Anticommuting sets for a compass model in a field on an infinite ladder with crossed diagonals

Each site has a spin ½ with Pauli matrices X, Y, Z, and a string is a product of these. H is the sum of h over all shifts of the site numbers by multiples of 2. Enclose the ground-state energy per cell, e₀, for
  (a) h = Y₁Y₂ + X₁X₃ − 3Z₁Z₄ − 3Z₂Z₃ + X₂X₄ − X₁ − X₂ − Z₁ − Z₂
  (b) h = −4Z₁Z₂ − 3X₁X₃ − 4Z₁Z₄ − 4Y₂Y₃ − 3X₂X₄ − X₁ − X₂
  (c) h = −X₁X₂ − Z₁Z₃ − 4Y₁Y₄ − 2X₂X₃ − Z₂Z₄ − 2X₁ − 2X₂

Bounds are rounded outwards (lower ones down, upper ones up). Percentages come from the rounded numbers as printed.

(a) Giving each term its own lowest eigenvalue, e₀ ≥ −13. After averaging the state over shifts, a string and its shifts have the same mean. These terms anticommute:
  Y₁Y₂ with X₁X₃, Z₁Z₄, Z₂Z₃, X₂X₄, X₁, X₂, Z₁, Z₂
  X₁X₃ with Z₁Z₄, Z₂Z₃, Z₁, Y₃Y₄, Z₃Z₆, Z₃
  Z₁Z₄ with X₂X₄, X₁, Y₃Y₄, X₄X₆, X₄
  Z₂Z₃ with X₂X₄, X₂, Y₃Y₄, X₃X₅, X₃
  X₂X₄ with Z₂, Y₃Y₄, Z₄Z₅, Z₄
  X₁ with Z₁
  X₂ with Z₂
A sum Σ aP of mutually anticommuting strings squares to Σ a², so it is at least −√(Σ a²). Splitting the terms into such groups,
  −X₁ − Z₁ ≥ −√(1 + 1) = −√2
  −X₂ − Z₂ ≥ −√(1 + 1) = −√2
  Y₁Y₂ + X₁X₃ − 3Z₂Z₃ ≥ −√(1 + 1 + 9) = −√11
  X₂X₄ − 3Z₁Z₄ ≥ −√(1 + 9) = −√10
and e₀ ≥ −2√2 − √10 − √11 ≥ −9.3074.

Putting a = ⟨P⟩ gives Σ⟨P⟩² ≤ 1 on any such set. These inequalities can be added with weights, even where the sets overlap. The weighted sets
  1 × {Y₁Y₂, X₁, Z₁}
  1 × {Y₁Y₂, X₂, Z₂}
  1 × {Y₁Y₂, Z₂Z₃, X₂}
  2 × {Y₁Y₂, Z₂Z₃, X₂X₄}
  2 × {Y₁Y₂, X₁X₃, Z₁Z₄}
  1 × {Y₁Y₂, Z₁Z₄, X₁}
add up to 8⟨Y₁Y₂⟩² + 2⟨X₁X₃⟩² + 3⟨Z₁Z₄⟩² + 3⟨Z₂Z₃⟩² + 2⟨X₂X₄⟩² + 2⟨X₁⟩² + 2⟨X₂⟩² + ⟨Z₁⟩² + ⟨Z₂⟩² ≤ 8. By Cauchy–Schwarz, with each squared coupling divided by its coefficient in that sum,
  ⟨h⟩² ≤ 8·(1/8 + 1/2 + 9/3 + 9/3 + 1/2 + 1/2 + 1/2 + 1 + 1) = 81,
so e₀ ≥ −9.

For an upper bound, take the state (unnormalized, with Z = 1 on ↑), repeated every two sites:
  |↑↑⟩ on sites 1 and 4, with ⟨X₁⟩ = ⟨Y₁⟩ = ⟨X₄⟩ = ⟨Y₄⟩ = 0, ⟨Z₁⟩ = ⟨Z₄⟩ = ⟨Z₁Z₄⟩ = 1
A term's mean is the product of its parts' means in the blocks. This gives ⟨h⟩ = −3 − 3 − 1 − 1 = −8.

Hence −9 ≤ e₀ ≤ −8, a gap of 13% of the trial energy's depth below the spectrum's mean (at 0). A ring of 12 sites gives −8.217 (uncertified).

(b) Term by term, e₀ ≥ −20. These terms anticommute:
  Z₁Z₂ with X₁X₃, Y₂Y₃, X₂X₄, X₁, X₂
  X₁X₃ with Z₁Z₄, Y₂Y₃, Z₃Z₄, Z₃Z₆
  Z₁Z₄ with X₂X₄, X₁, Y₄Y₅, X₄X₆, X₄
  Y₂Y₃ with X₂X₄, X₂, Z₃Z₄, X₃X₅, Z₃Z₆, X₃
  X₂X₄ with Z₃Z₄, Y₄Y₅
Grouping the terms,
  −4Z₁Z₂ − 3X₁X₃ ≥ −√(16 + 9) = −5
  −3X₂X₄ − 4Z₁Z₄ − 4Y₄Y₅ ≥ −√(9 + 16 + 16) = −√41
  −X₁ − X₂ ≥ −2 (term by term)
and e₀ ≥ −7 − √41 ≥ −13.4032.

The weighted sets
  3 × {Z₁Z₂, X₁X₃, Y₂Y₃}
  1 × {Z₁Z₂, Y₂Y₃, X₂}
  3 × {Z₁Z₄, X₂X₄, Y₄Y₅}
  1 × {Y₂Y₃, Z₃Z₆, X₃}
add up to 4⟨Z₁Z₂⟩² + 3⟨X₁X₃⟩² + 4⟨Z₁Z₄⟩² + 8⟨Y₂Y₃⟩² + 3⟨X₂X₄⟩² + ⟨X₁⟩² + ⟨X₂⟩² ≤ 8. By Cauchy–Schwarz,
  ⟨h⟩² ≤ 8·(16/4 + 9/3 + 16/4 + 16/8 + 9/3 + 1 + 1) = 144,
so e₀ ≥ −12.

For an upper bound, start from the state with X₁ = X₂ = 1, repeated every two sites. With c = cos θ and s = sin θ, U = exp(iθG/2) has U†PU = cP + i·sPG if P anticommutes with G. Apply U, with all its repeats, in turn for
  G = Y₁Z₄, c₁ = 24/25, s₁ = 7/25
  G = Z₁Y₂, c₂ = 24/25, s₂ = 7/25
  G = Y₂Z₃, c₃ = 24/25, s₃ = −7/25
Only products of the fixed strings have nonzero means in the starting state, so ⟨Z₁Z₂⟩ = c₁s₂c₃ = 4032/15625, ⟨X₁X₃⟩ = ⟨X₂X₄⟩ = c₁²c₂²c₃² + c₁s₁s₂²c₃s₃ = 303552/390625, ⟨Z₁Z₄⟩ = s₁c₂c₃ = 4032/15625, ⟨Y₂Y₃⟩ = −c₁c₂s₃ = 4032/15625, ⟨X₁⟩ = ⟨X₂⟩ = c₁c₂c₃ = 13824/15625. This gives ⟨h⟩ = −4·(4032/15625) − 3·(303552/390625) − 4·(4032/15625) − 4·(4032/15625) − 3·(303552/390625) − 13824/15625 − 13824/15625 ≤ −9.5286.

Hence −12 ≤ e₀ ≤ −9.5286, a gap of 26% of the trial energy's depth below the spectrum's mean (at 0). A ring of 12 sites gives −9.805.

(c) Term by term, e₀ ≥ −13. These terms anticommute:
  X₁X₂ with Z₁Z₃, Y₁Y₄, Z₂Z₄
  Z₁Z₃ with Y₁Y₄, X₂X₃, X₁, X₃X₄, Y₃Y₆, X₃
  Y₁Y₄ with Z₂Z₄, X₁, X₃X₄, X₄X₅, Z₄Z₆, X₄
  X₂X₃ with Z₂Z₄, Z₃Z₅, Y₃Y₆
  Z₂Z₄ with X₂, X₃X₄, X₄X₅, X₄
Grouping the terms,
  −2X₂ − Z₂Z₄ ≥ −√(4 + 1) = −√5
  −2X₂X₃ − Z₃Z₅ − 4Y₃Y₆ ≥ −√(4 + 1 + 16) = −√21
  −2X₁ − X₁X₂ ≥ −3 (term by term)
and e₀ ≥ −3 − √5 − √21 ≥ −9.8187.

The weighted sets
  1 × {X₁X₂, Z₁Z₃, Y₁Y₄}
  2 × {Z₁Z₃, Y₁Y₄, X₁}
  2 × {Y₁Y₄, Z₂Z₄, X₄}
  2 × {Y₁Y₄, Z₂Z₄, X₄X₅}
add up to ⟨X₁X₂⟩² + 3⟨Z₁Z₃⟩² + 7⟨Y₁Y₄⟩² + 2⟨X₂X₃⟩² + 4⟨Z₂Z₄⟩² + 2⟨X₁⟩² + 2⟨X₂⟩² ≤ 7. By Cauchy–Schwarz,
  ⟨h⟩² ≤ 7·(1 + 1/3 + 16/7 + 4/2 + 1/4 + 4/2 + 4/2) = 829/12,
so e₀ ≥ −8.3117.

For an upper bound, take the state, repeated every two sites:
  2|↑↑⟩ + 3|↑↓⟩ + 3|↓↑⟩ + 2|↓↓⟩ on sites 1 and 4, with ⟨X₁⟩ = ⟨X₄⟩ = 12/13, ⟨Z₁⟩ = ⟨Z₄⟩ = 0, ⟨Y₁Y₄⟩ = 5/13
This gives ⟨h⟩ = −(12/13)·(12/13) − 4·(5/13) − 2·(12/13)·(12/13) − 2·(12/13) − 2·(12/13) = −1316/169 ≤ −7.7869.

Hence −8.3117 ≤ e₀ ≤ −7.7869, a gap of 6.7% of the trial energy's depth below the spectrum's mean (at 0). A ring of 12 sites gives −7.889.